Sums of squares for the gap of a 6-state chain with a matrix-product ground state

On an infinite chain with the states |0⟩, |1⟩, |2⟩, |3⟩, |4⟩, |5⟩, Ω has amplitudes ⋯A(s₁)A(s₂)⋯, where
A(0) = [[0,0,0], [1,0,0], [0,0,0]]
A(1) = [[0,1,0], [0,0,2], [0,0,0]]
A(2) = [[0,0,2], [0,0,0], [0,0,0]]
A(3) = [[1,0,0], [0,2,0], [0,0,−1]]
A(4) = [[0,0,0], [0,0,0], [1,0,0]]
A(5) = [[0,0,0], [1,0,0], [0,1,0]]
In H = Σhᵢ, each h projects 2 adjacent sites on the kernel of their density matrix in Ω. Bound the bulk gap Δ.

All bounds are rounded outwards (lower ones down, upper ones up). The percentage width comes from the printed bounds.

The entries of A(s₁)A(s₂) give the 2-site states that occur in Ω:
(1,1): |10⟩ + |15⟩ + 2|24⟩ + |33⟩
(1,2): 2|13⟩ + 2|25⟩ + |31⟩
(1,3): 2|11⟩ − 2|23⟩ + 2|32⟩
(2,1): |03⟩ + 2|14⟩ + 2|30⟩ + 2|35⟩ + |53⟩
(2,2): |01⟩ + 2|15⟩ + 4|33⟩ + |51⟩
(2,3): 2|02⟩ − 2|13⟩ + 4|31⟩ + 2|52⟩
(3,1): −|34⟩ + |43⟩ + |50⟩ + |55⟩
(3,2): −|35⟩ + |41⟩ + 2|53⟩
(3,3): |33⟩ + 2|42⟩ + 2|51⟩
They span 9 of 36 dimensions. Products of length 2 span all 3×3 matrices and 3 sites have exactly 9 zero-energy states. So on any longer stretch those differ only by their end indices, and Ω is the infinite chain's only one. The range of h, split into the parts P that it does not mix, is the orthogonal complement, spanned by these orthogonal vectors (squared norms in brackets):
P₁: φ₁ = |00⟩ (1); φ₂ = |04⟩ (1); φ₃ = |05⟩ (1); φ₄ = |12⟩ (1); φ₅ = |20⟩ (1); φ₆ = |21⟩ (1); φ₇ = |22⟩ (1); φ₈ = |40⟩ (1); φ₉ = |44⟩ (1); φ₁₀ = |45⟩ (1); φ₁₁ = |54⟩ (1)
P₂: φ₁₂ = |01⟩ + |42⟩ − |51⟩ (3); φ₁₃ = 2|10⟩ − |24⟩ (5); φ₁₄ = 2|01⟩ + |10⟩ − 9|15⟩ + 2|24⟩ + 4|33⟩ − 2|42⟩ (110); φ₁₅ = 89|01⟩ + 6|10⟩ + 12|15⟩ + 12|24⟩ − 42|33⟩ − 34|42⟩ + 55|51⟩ (14190)
P₃: φ₁₆ = |02⟩ − |52⟩ (2); φ₁₇ = |02⟩ + 2|13⟩ − 2|25⟩ + |52⟩ (10); φ₁₈ = 9|02⟩ − 2|13⟩ + 7|25⟩ − 10|31⟩ + 9|52⟩ (315)
P₄: φ₁₉ = |14⟩ − |30⟩ (2); φ₂₀ = |03⟩ − |14⟩ − |30⟩ + |35⟩ − |41⟩ + |53⟩ (6); φ₂₁ = 3|03⟩ − |35⟩ + |41⟩ − |53⟩ (12); φ₂₂ = |03⟩ + 2|14⟩ + 2|30⟩ − 5|35⟩ − 7|41⟩ + |53⟩ (84)
P₅: φ₂₃ = |11⟩ + |23⟩ (2); φ₂₄ = |11⟩ − |23⟩ − 2|32⟩ (6)
P₆: φ₂₅ = |34⟩ + |43⟩ (2); φ₂₆ = |50⟩ − |55⟩ (2); φ₂₇ = |34⟩ − |43⟩ + |50⟩ + |55⟩ (4)

The transfer map E(X) = ΣA(s)XA(s)ᵀ is [[1,1,4], [2,4,4], [1,1,1]] on X₁₁,X₂₂,X₃₃, [[2,2], [1,−2]] on X₁₂,X₂₃ (likewise transposed) and −1 on X₁₃ (likewise transposed). From (x + 1)³(x − 1)(x − 6)(x² − 6)² = 0 its top eigenvalue is λ = 6, with left eigenvector L = diag(2, 3, 4) and right R = diag(3, 7, 2). The next in modulus is 2.45, so the correlation length is 1.12.

Upper bound. Superpose, with phases zˣ = e^(ikx), the states in which site x has B in place of A, where B(0) = 0, B(1) = 2e₂₂, B(2) = e₁₂ + 3e₂₃, B(3) = 3e₂₁, B(4) = 0, B(5) = e₃₁ in matrix units eᵢⱼ. A term of H feels only the copies with B under it, and each φ with N ≠ 0 contributes:
φ | N = ⟨φ|BA + zAB⟩ | tr(N†LNR)/‖φ‖²
φ₄ | 3ze₁₃ | 36
φ₅ | e₁₁ | 6
φ₆ | 2e₁₃ | 16
φ₁₂ | (−1−z)e₃₂ | 56/3 + (56/3) cos k
φ₁₃ | e₂₁ | 9/5
φ₁₄ | (2+6z)e₂₁ − 2ze₃₂ | 236/55 + (108/55) cos k
φ₁₅ | (−54−228z)e₂₁ + (55+76z)e₃₂ | 52.19 + 32.11 cos k
φ₁₆ | (−2−3z)e₃₃ | 52 + 48 cos k
φ₁₇ | (−2+2z)e₁₁ + (2+2z)e₂₂ + (2+3z)e₃₃ | 32 + (108/5) cos k
φ₁₈ | (7+8z)e₁₁ + (−17−22z)e₂₂ + (18+27z)e₃₃ | 563/7 + (2684/35) cos k
φ₂₀ | (1+2z)e₃₁ | 10 + 8 cos k
φ₂₁ | (−1−2z)e₃₁ | 5 + 4 cos k
φ₂₂ | (1+8z)e₃₁ | 65/7 + (16/7) cos k
φ₂₃ | (2+2z)e₁₂ + e₂₃ | 59 + 56 cos k
φ₂₄ | −2e₁₂ + (−5−12z)e₂₃ | 535/3 + 120 cos k
The sum 561.0 + 389.3 cos k, over λ²tr(LR) = 1260, is the energy per site: 0.7542 at k = 0. Copies 0,1,2,3 sites apart overlap by 7/6, 409/630, 89/315, 409/3780, and the Fourier sum of all overlaps is the squared norm per site, 1191/350. So Δ ≤ 0.222. The single mode Σₓe^(ikx)(Oₓ − ⟨O⟩)Ω with O = |3⟩⟨5| and k = π gives 0.421. Optimizing B on 1, 2 sites (45, 270 parameters, 0.2 s) gives Δ ≤ 0.216, 0.197 at k = 0.

Lower bounds. Let εₘ be the least nonzero level of m consecutive terms with open ends. Terms more than 1 apart commute, so their products are ≥ 0, and ‖h‖ ≤ 1. Squaring the block and adding its translates, as Knabe did, then gives Δ ≥ (mεₘ − 1)/(m − 1), which no length below makes positive. More flexibly, a semidefinite program makes Σᵢⱼhᵢhⱼ/(m − |i − j|) − γΣhᵢ/m + Y⊗1 − 1⊗Y ≥ 0 on the block, where Y acts on the excited states of m − 1 terms, within each class of strings that they connect. Over all translates Y cancels and only distant products are missing, so H² ≥ γH and Δ ≥ γ.
m | largest matrix | εₘ ≥ | unknowns in Y | γ | seconds
2 | 35 | 0.1651 | 46 | fails (≈ −0.26) | 0.1
3 | 182 | 0.1920 | 2325 | 0.159 | 9.6

What mattered at m = 3. Each version of that inequality is limited by a worst block state (uncertified), whose products at distance 0, 1, … add up to about the best γ, in units of its energy. With Y = 0 it has 22, 53, 25% of its energy on successive terms, whereas Y forces equal shares.
version | % of its energy in the leading parts of h | products by distance | γ
Y = 0 | P₁: 31, P₃: 29, P₂: 22, P₅: 16, the rest: 2 | 1.000, −1.231, 0.069 | none
no products beyond distance 1 | P₅: 27, P₂: 24, P₃: 20, P₁: 16, the rest: 13 | 1.000, −1.026 | none
full | P₅: 32, P₃: 25, P₂: 19, P₁: 16, the rest: 8 | 1.000, −0.902, 0.062 | 0.159
The best trial state puts 11, 15, 30, 5, 38, 1% of its energy in P₁, P₂, P₃, P₄, P₅, P₆.

So 0.159 ≤ Δ ≤ 0.197, a width of 19% of the upper bound. A ring of 5 sites has gap 0.202 (uncertified), but these bounds are for the infinite chain.